Cutting a C₂₁H₁₅ radical with four hexagons into fragments: lower bounds in the Hubbard model

The molecule is C₂₁H₁₅, with the SMILES [CH2]c1cc(C=C)c2cc3cc4ccccc4cc3cc2c1. Its 21 carbons, numbered in that order, have one π orbital each, and the 24 bonds are 1–2–3–4–5–6, 7–8–…–21, 2–21, 4–7, 7–20, 9–18 and 11–16. The Hamiltonian is H = −t Σ hᵢⱼ + U Σ nᵢ↑nᵢ↓, where hᵢⱼ = Σσ (c†ᵢσ cⱼσ + h.c.) hops along a bond. Here t = 1 and U = 12, so energies are in units of t.

We bound E₀, the lowest energy of this finite lattice model with 21 π electrons, using interacting pieces of at most six atoms.

Bounds are rounded outwards (lower ones down, upper ones up). Gaps and percentages come from the printed numbers.

From above, the best determinant found gives −3.960 and a matrix-product state of bond dimension 300 gives E₀ ≤ −5.142, with a hopping energy of −10.0. For a lower bound, put xᵢ = nᵢ − 1 and qᵢ = xᵢ²/2. Since Σxᵢ = 0, the on-site terms equal 12Σqᵢ. If H is cut into pieces, E₀ is at least the sum of their lowest eigenvalues, each taken over all electron numbers N and spins S (Anderson's bound).

Start with the bonds. Each term is shared equally among those of the 24 pieces that contain it. Like pieces share a row.

piece | how many | N, S | energy ≥
−h₁₂ + 12q₁ + 4q₂ | 1 | 2, 0 | −0.47214
−h₂₃ + 4q₂ + 6q₃ | 15 | 2, 0 | −0.70157
−h₄₇ + 4(q₄ + q₇) | 4 | 2, 0 | −0.82843
−h₅₆ + 6q₅ + 12q₆ | 1 | 2, 0 | −0.42443
−h₁₂,₁₃ + 6(q₁₂ + q₁₃) | 3 | 2, 0 | −0.60556

So E₀ ≥ −0.47214 − 15×0.70157 − 4×0.82843 − 0.42443 − 3×0.60556 = −16.55052. The pieces' ground states disagree: ⟨q₅⟩ is 0.022 in {5, 6} but 0.055 in {4, 5} (the trial state has 0.018). Moving a little of a term to the piece where it contributes the higher energy raises the sum.

The next table tunes the shares, then adds a free-electron piece that spans the whole graph (its minimum is −Σ|one-electron levels|), and then lets overlapping pieces trade terms Sᵢ·Sⱼ, xᵢxⱼ and longer hops that cancel in the sum. A piece that lies inside a larger one is dropped. A linking piece is a bond that those rings miss, with its neighbours if that makes at most six.

pieces | how many | atoms in each | equal | tuned | free piece | trades | gap/hopping energy | seconds
bonds | 24 | 2 | −16.551 | −16.212 | −16.055 | −16.055 | 109% | 5.0
stars (an atom and its neighbours) | 19 | 3–4 | −8.819 | −6.377 | −6.377 | −6.291 | 11% | 13
connected triples | 35 | 3 | −9.967 | −7.897 | −7.897 | −7.852 | 27% | 18
hexagons with linking pieces | 6 | 4–6 | −7.033 | −6.664 | −6.664 | −6.595 | 15% | 21
connected sets of four | 57 | 4 | −9.412 | −6.246 | −6.246 | −5.948 | 8.1% | 210
bonds with all their neighbours | 22 | 4–6 | −8.210 | −5.788 | −5.788 | −5.628 | 4.9% | 90

For the bonds with all their neighbours, the three steps remove 79%, 0% and 5% of the equal shares' gap. The stars end above the hexagons with linking pieces, although the latter have up to six atoms.

Here is a whole certificate on the stars, with the shares from the column “tuned” rounded. A piece's slack is its mean in the trial state less its bound.

piece | copies | N, S | energy ≥ | slack
−h₁₂ − 0.6h₂₃ − 0.65h₂,₂₁ + 12q₁ + 11.65q₂ + 0.5q₃ + 1.7q₂₁ | 1 | 4, 1 | −0.559 | 0.057
−0.4(h₂₃ + h₃₄) − 0.05q₂ + 9.3q₃ + 0.8q₄ | 1 | 3, 1/2 | −0.214 | 0.055
−0.35h₂,₂₁ − 0.3h₂₀,₂₁ + 0.4q₂ + 0.15q₂₀ + 7.8q₂₁ | 1 | 3, 1/2 | −0.172 | 0.053
−0.6h₃₄ − 0.45(h₄₅ + h₄₇) + 2.2q₃ + 10.4q₄ + 0.95q₅ − 0.1q₇ | 1 | 3, 1/2 or 5, 1/2 | −0.393 | 0.095
−0.55h₄₅ − h₅₆ − 0.05q₄ + 11.05q₅ + 12q₆ | 1 | 3, 1/2 | −0.424 | 0.009
−0.55h₄₇ − 0.65h₇₈ − 0.45h₇,₂₀ + 0.85q₄ + 11.5q₇ + 2.2q₈ − 0.05q₂₀ | 1 | 4, 1 | −0.426 | 0.103
−0.35(h₇₈ + h₈₉) + 0.7q₇ + 7.8q₈ − 0.05q₉ | 1 | 3, 1/2 | −0.195 | 0.048
−0.55h₇,₂₀ − 0.65h₁₉,₂₀ − 0.7h₂₀,₂₁ − 0.1q₇ + 2.15q₁₉ + 11.75q₂₀ + 2.5q₂₁ | 1 | 4, 1 | −0.511 | 0.106
−0.65(h₈₉ + h₉,₁₀) − 0.5h₉,₁₈ + 2q₈ + 11.95q₉ + 2.1q₁₀ − 0.1q₁₈ | 1 | 3, 1/2 or 5, 1/2 | −0.473 | 0.111
−0.35(h₉,₁₀ + h₁₀,₁₁) + 0.15q₉ + 7.7q₁₀ + 0.45q₁₁ | 1 | 3, 1/2 | −0.199 | 0.051
−0.5h₉,₁₈ − 0.65(h₁₇,₁₈ + h₁₈,₁₉) − 0.05q₉ + 2.1(q₁₇ + q₁₉) + 11.65q₁₈ | 1 | 4, 1 | −0.469 | 0.098
−0.65h₁₀,₁₁ − 0.6h₁₁,₁₂ − 0.5h₁₁,₁₆ + 2.2q₁₀ + 11.7q₁₁ + 1.65q₁₂ − 0.1q₁₆ | 1 | 3, 1/2 or 5, 1/2 | −0.458 | 0.107
−0.4h₁₁,₁₂ − 0.45h₁₂,₁₃ − 0.05q₁₁ + 8.65q₁₂ + 1.2q₁₃ | 1 | 3, 1/2 | −0.246 | 0.046
−0.5h₁₁,₁₆ − 0.6h₁₅,₁₆ − 0.65h₁₆,₁₇ − 0.1q₁₁ + 1.65q₁₅ + 11.6q₁₆ + 2.1q₁₇ | 1 | 3, 1/2 or 5, 1/2 | −0.464 | 0.107
−0.55h₁₂,₁₃ − 0.5h₁₃,₁₄ + 1.7q₁₂ + 10.9q₁₃ − 0.1q₁₄ | 1 | 2, 0 or 4, 0 | −0.297 | 0.050
−0.5h₁₃,₁₄ − 0.55h₁₄,₁₅ − 0.1q₁₃ + 10.9q₁₄ + 1.7q₁₅ | 1 | 2, 0 or 4, 0 | −0.297 | 0.050
−0.45h₁₄,₁₅ − 0.4h₁₅,₁₆ + 1.2q₁₄ + 8.65q₁₅ − 0.05q₁₆ | 1 | 3, 1/2 | −0.246 | 0.046
−0.35(h₁₆,₁₇ + h₁₇,₁₈) + 0.55q₁₆ + 7.8q₁₇ + 0.05q₁₈ | 1 | 3, 1/2 | −0.197 | 0.052
−0.35(h₁₈,₁₉ + h₁₉,₂₀) + 0.4q₁₈ + 7.75q₁₉ + 0.15q₂₀ | 1 | 3, 1/2 | −0.200 | 0.055

So E₀ ≥ −0.559 − 0.214 − 0.172 − 0.393 − 0.424 − 0.426 − 0.195 − 0.511 − 0.473 − 0.199 − 0.469 − 0.458 − 0.246 − 0.464 − 0.297 − 0.297 − 0.246 − 0.197 − 0.200 = −6.440. The slacks add up to 1.299, which is this certificate's gap up to rounding, and 9% of that lies in the piece on {8, 9, 10, 18}. The best entry in the table of all the cuts gives −5.628 ≤ E₀ ≤ −5.142.